The vertical singlet–triplet gap of GaH₃, by partitioning

GaH₃ is trigonal planar, in the yz plane with one bond along z. It has Ga–H = 1.57 Å. Ĥ is the Coulomb Hamiltonian of 6 electrons (28 more are frozen) in 7 orbitals: 5a₁′² 4e′⁴ of Hartree–Fock (RHF) in cc-pVDZ, and the 4 virtual combinations closest to the STO-3G space. Its rounded integrals define a finite-basis problem, not the continuum one. Energies are in mEh, with totals counted from E(RHF) = −1924.928 Eh. The Fock levels are 5a₁′ −599 (57% on Ga), 4e′ −427 (60% on H), 3a₂″ 131 (100% on Ga), 6a₁′ 339 (57% on H) and 5e′ 504 (61% on Ga). Percentages are uncertified weights of orbitals on sets of like atoms and, below, of vectors in excitations i → a of the RHF determinant (only the largest are listed). The active orbitals are then relaxed to minimize the mean energy of the two states below (CASSCF), and keep their names.

Bound G = E(triplet) − E(singlet) between the lowest states of each spin in these orbitals (labels in C₂v), from growing sets of perturbatively selected configurations. Bounds are rounded outwards. Widths are taken from the printed bounds; other table entries, intermediate steps and diagnostics use unrounded values.

As an exception, the bounds on G come from the printed bounds on the two energies. The Ritz bound U is rounded up.

Each set starts from the heaviest configuration in its spin's lowest state, as found by an untimed diagonalization. The kept configurations give a Ritz bound U, with residual r. Replacing Ĥ's block among the others by anything smaller gives a lower bound, as a small Schur complement. Two choices are a flat floor q, and a scaled diagonal U + κ(D − U), with D each configuration's mean energy. The best q and κ are found from that whole block, and proved by Cholesky factorizations. For small r, the scaled bound is usually about U − e₂/κ, where e₂ = Σr²/(D − U) is the second-order correction.

The singlet (152 ¹A₁ states) starts from RHF's occupations. Its largest second-order terms are 9.62 (4e′² → 5e′²), 8.84 (5a₁′ 4e′ → 6a₁′ 5e′) and 7.53 (4e′² → 6a₁′ 5e′). With a residual norm of 228.12 and q = 397, the flat bound is 199.65 − √(197.35² + 228.12²) ≈ −102.0.
kept | ms | U | ‖r‖ | q | flat bound | e₂ | κ | scaled bound | state that limits κ
1 | 8 | 2.3 | 228 | 397 | −102.0 | 40.2 | 0.50 | −70.0 | 33% 4e′² → 3a₂″²
3 | 7 | −4.7 | 216 | 405 | −99.4 | 34.5 | 0.52 | −66.5 | 42% 4e′² → 3a₂″²
9 | 8 | −19.3 | 177 | 405 | −89.5 | 22.7 | 0.53 | −61.7 | 41% 4e′² → 3a₂″²
19 | 11 | −38.7 | 77.6 | 406 | −54.0 | 3.57 | 0.54 | −45.8 | 41% 4e′² → 3a₂″²
38 | 13 | −41.6 | 43.9 | 407 | −46.5 | 0.879 | 0.55 | −43.3 | 41% 4e′² → 3a₂″²
68 | 17 | −42.34 | 21.7 | 555 | −43.20 | 0.205 | 0.73 | −42.64 | 28% 4e′³ → 3a₂″² 5e′
With 38 kept, the scaled bound is 0.73 under the uncertified −42.566, and the flat one 3.9. Plain U − e₂ is no bound: with 1 kept it gives −37.9, above that −42.566.

The triplet (146 ³A₂ states) starts from 4e′ → 3a₂″. Its largest second-order terms are 10.5 (4e′² → 3a₂″ 6a₁′), 8.07 (4e′² → 3a₂″ 5e′) and 7.74 (5a₁′ 4e′ → 3a₂″ 6a₁′). With a residual norm of 232.06 and q = 498, the flat bound is 351.70 − √(146.30² + 232.06²) ≈ 77.3.
kept | ms | U | ‖r‖ | q | flat bound | e₂ | κ | scaled bound | state that limits κ
1 | 11 | 205.4 | 232 | 498 | 77.3 | 59.2 | 0.47 | 105.5 | 61% 4e′² → 3a₂″ 6a₁′
4 | 11 | 195.6 | 227 | 619 | 96.2 | 50.6 | 0.54 | 113.9 | 38% 4e′² → 3a₂″ 5e′
8 | 10 | 182.9 | 211 | 702 | 106.9 | 39.8 | 0.58 | 119.5 | 19% 4e′² → 3a₂″ 5e′
21 | 10 | 164.9 | 164 | 742 | 118.8 | 21.8 | 0.61 | 129.1 | 21% 4e′² → 3a₂″ 5e′
38 | 10 | 148.9 | 103 | 914 | 134.2 | 7.04 | 0.71 | 138.3 | 26% 5a₁′ 4e′² → 3a₂″ 6a₁′²
67 | 12 | 142.8 | 52.7 | 1121 | 139.7 | 1.47 | 0.75 | 140.6 | 41% 5a₁′ 4e′² → 3a₂″ 6a₁′²
With 38 kept, the scaled bound is 3.0 under the uncertified 141.278, and the flat one 7.1. Plain U − e₂ is no bound: with 1 kept it gives 146.2, above that 141.278. Ignoring the signs outside the kept 38, as Gershgorin's discs do, would cut κ from 0.71 to 0.18.

Factorizations show that no other symmetry of either spin in this space falls below its bound. Row by row, with the better lower bound, G lies in [103.2, 275.4], [118.6, 262.1], [138.8, 244.6], [167.8, 210.7], [179.9, 192.2] and [182.94, 185.44]. The last is [4.978, 5.047] eV, with a width of 1.4% of the uncertified |G| = 183.8 mEh. In this space the singlet is lower, as row 1 is the first to show.

Varying Ga–H, with new orbitals and about 45% kept:
Ga–H | singlet | energy | triplet | energy | G
1.40 Å | ¹A₁, 97% RHF's occupations | [−3.71, −3.47] | ³A₂, 94% 4e′ → 3a₂″ | [189.7, 191.0] | [193.17, 194.71]
1.57 Å | ¹A₁, 96% RHF's occupations | [−42.64, −42.34] | ³A₂, 92% 4e′ → 3a₂″ | [140.6, 142.8] | [182.94, 185.44]
1.80 Å | ¹A₁, 94% RHF's occupations | [−22.99, −22.33] | ³A₂, 86% 4e′ → 3a₂″ | [142.0, 145.8] | [164.33, 168.79]
2.10 Å | ¹A₁, 86% RHF's occupations | [47.2, 49.0] | ³A₁, 79% 4e′ → 6a₁′ | [159.1, 163.0] | [110.1, 115.8]
2.50 Å | ¹A₁, 68% RHF's occupations | [127.6, 133.6] | ³A₁, 72% 4e′ → 6a₁′ | [168.4, 174.2] | [34.8, 46.6]

So G falls at each step from 1.40 Å to 2.50 Å.